Twelve impenetrable particles of unequal masses

Point particles of masses 2, 3, 2, 2, 2, 3, 2, 3, 2, 3, 3 and 2 keep that order in a hard box of length 1. H = −Σ(1/mᵢ)∂ᵢ², and ψ vanishes at every contact, so this is a billiard in a 12-simplex. Bound its ground energy E, in units of π².

Bounds are rounded outwards (lower ones down, upper ones up). Percentages come from the printed bounds.

Equal masses m are free fermions with E = 650/m, and adding mass lowers E, so 650/3 ≤ E ≤ 325.

Let s₀, …, s₁₂ be the gaps. Their product φ is positive, and its local energy Hφ/φ, whose minimum is a lower bound (Barta), is 1/(s₀s₁) + 2/(3s₁s₂) + 1/(s₂s₃) + 1/(s₃s₄) + 1/(s₄s₅) + 2/(3s₅s₆) + 1/(s₆s₇) + 2/(3s₇s₈) + 1/(s₈s₉) + 2/(3s₉s₁₀) + 2/(3s₁₀s₁₁) + 1/(s₁₁s₁₂). Apply AM–GM with the weights (8, 4, 6, 6, 6, 4, 6, 4, 6, 5, 4, 8)/67. The resulting monomial is least at s = (8, 12, 10, 12, 12, 10, 10, 10, 10, 11, 9, 12, 8)/134, so π²E ≥ 8×67³/(8¹⁶·9⁹·10⁵⁰·11¹¹·12⁹⁴·15⁵·16¹⁶)^(1/67), or E ≥ 172.3.

Dropping the kinetic energy of every (k + 1)-th particle turns it into a wall that may stand anywhere. A block between walls costs e/length², and by Hölder the blocks together cost at least (Σ∛e)³. Unequal blocks are triangles and tetrahedra, certified by finite elements. Their e and all cube roots are rounded down.

k | frozen particles | blocks' masses and e | cost
1 | 1, 3, 5, 7, 9, 11 | (3) 1/3; (2) 1/2; (3) 1/3; (3) 1/3; (3) 1/3; (2) 1/2 | (0.693 + 0.793 + 0.693 + 0.693 + 0.693 + 0.793)³ ≥ 82.76
1 | 2, 4, 6, 8, 10, 12 | (2) 1/2; (2) 1/2; (2) 1/2; (2) 1/2; (2) 1/2; (3) 1/3 | (0.793 + 0.793 + 0.793 + 0.793 + 0.793 + 0.693)³ ≥ 101.0
2 | 1, 4, 7, 10 | (3, 2) 2.062; (2, 3) 2.062; (3, 2) 2.062; (3, 2) 2.062 | (1.272 + 1.272 + 1.272 + 1.272)³ ≥ 131.7
2 | 2, 5, 8, 11 | (2) 1/2; (2, 2) 5/2; (3, 2) 2.062; (2, 3) 2.062; (2) 1/2 | (0.793 + 1.357 + 1.272 + 1.272 + 0.793)³ ≥ 165.1
2 | 3, 6, 9, 12 | (2, 3) 2.062; (2, 2) 5/2; (2, 3) 2.062; (3, 3) 5/3 | (1.272 + 1.357 + 1.272 + 1.185)³ ≥ 131.5
3 | 1, 5, 9 | (3, 2, 2) 6.125; (3, 2, 3) 5.325; (3, 3, 2) 5.427 | (1.829 + 1.746 + 1.757)³ ≥ 151.5
3 | 2, 6, 10 | (2) 1/2; (2, 2, 2) 7; (2, 3, 2) 6.265; (3, 2) 2.062 | (0.793 + 1.912 + 1.843 + 1.272)³ ≥ 197.1
3 | 3, 7, 11 | (2, 3) 2.062; (2, 2, 3) 6.125; (3, 2, 3) 5.325; (2) 1/2 | (1.272 + 1.829 + 1.746 + 0.793)³ ≥ 179.4
3 | 4, 8, 12 | (2, 3, 2) 6.265; (2, 3, 2) 6.265; (2, 3, 3) 5.427 | (1.843 + 1.843 + 1.757)³ ≥ 161.2

Each particle moves in k of its k + 1 rows, so E ≥ 82.76 + 101.0 ≥ 183.7, E ≥ (131.7 + 165.1 + 131.5)/2 ≥ 214.1 and E ≥ (151.5 + 197.1 + 179.4 + 161.2)/3 ≥ 229.7. From above, try Πsᵃ, with a power a for each gap.

gap | adjacent Σ1/m | a | Σ(1/m)/(2a − 1) | mean s
s₀ | 1/2 | 5/4 | 1/3 | 3.5/51 = 0.069
s₁ | 1/2 + 1/3 = 5/6 | 3/2 | 5/12 | 4/51 = 0.078
s₂ | 1/3 + 1/2 = 5/6 | 3/2 | 5/12 | 4/51 = 0.078
s₃ | 1/2 + 1/2 = 1 | 3/2 | 1/2 | 4/51 = 0.078
s₄ | 1/2 + 1/2 = 1 | 3/2 | 1/2 | 4/51 = 0.078
s₅ | 1/2 + 1/3 = 5/6 | 3/2 | 5/12 | 4/51 = 0.078
s₆ | 1/3 + 1/2 = 5/6 | 3/2 | 5/12 | 4/51 = 0.078
s₇ | 1/2 + 1/3 = 5/6 | 3/2 | 5/12 | 4/51 = 0.078
s₈ | 1/3 + 1/2 = 5/6 | 3/2 | 5/12 | 4/51 = 0.078
s₉ | 1/2 + 1/3 = 5/6 | 3/2 | 5/12 | 4/51 = 0.078
s₁₀ | 1/3 + 1/3 = 2/3 | 3/2 | 1/3 | 4/51 = 0.078
s₁₁ | 1/3 + 1/2 = 5/6 | 3/2 | 5/12 | 4/51 = 0.078
s₁₂ | 1/2 | 5/4 | 1/3 | 3.5/51 = 0.069

With Σ(2a + 1) = 51 and the fourth column's sum, Dirichlet's integral gives π²E ≤ 50×49×(16/3)/4. A polynomial factor improves on it:

degree | terms | E ≤ | excess over 229.7 | time
0 | 1 | 331.0 | 44% | 10 ms
1 | 13 | 329.3 | 43% | 10 ms
2 | 91 | 305.7 | 33% | 30 ms
3 | 455 | 299.9 | 31% | 0.5 s

So 229.7 ≤ E ≤ 299.9, where the lower bound is that of k = 3. The last trial state has the mean gaps (0.066, 0.078, 0.079, 0.084, 0.084, 0.079, 0.079, 0.079, 0.079, 0.078, 0.073, 0.077, 0.065).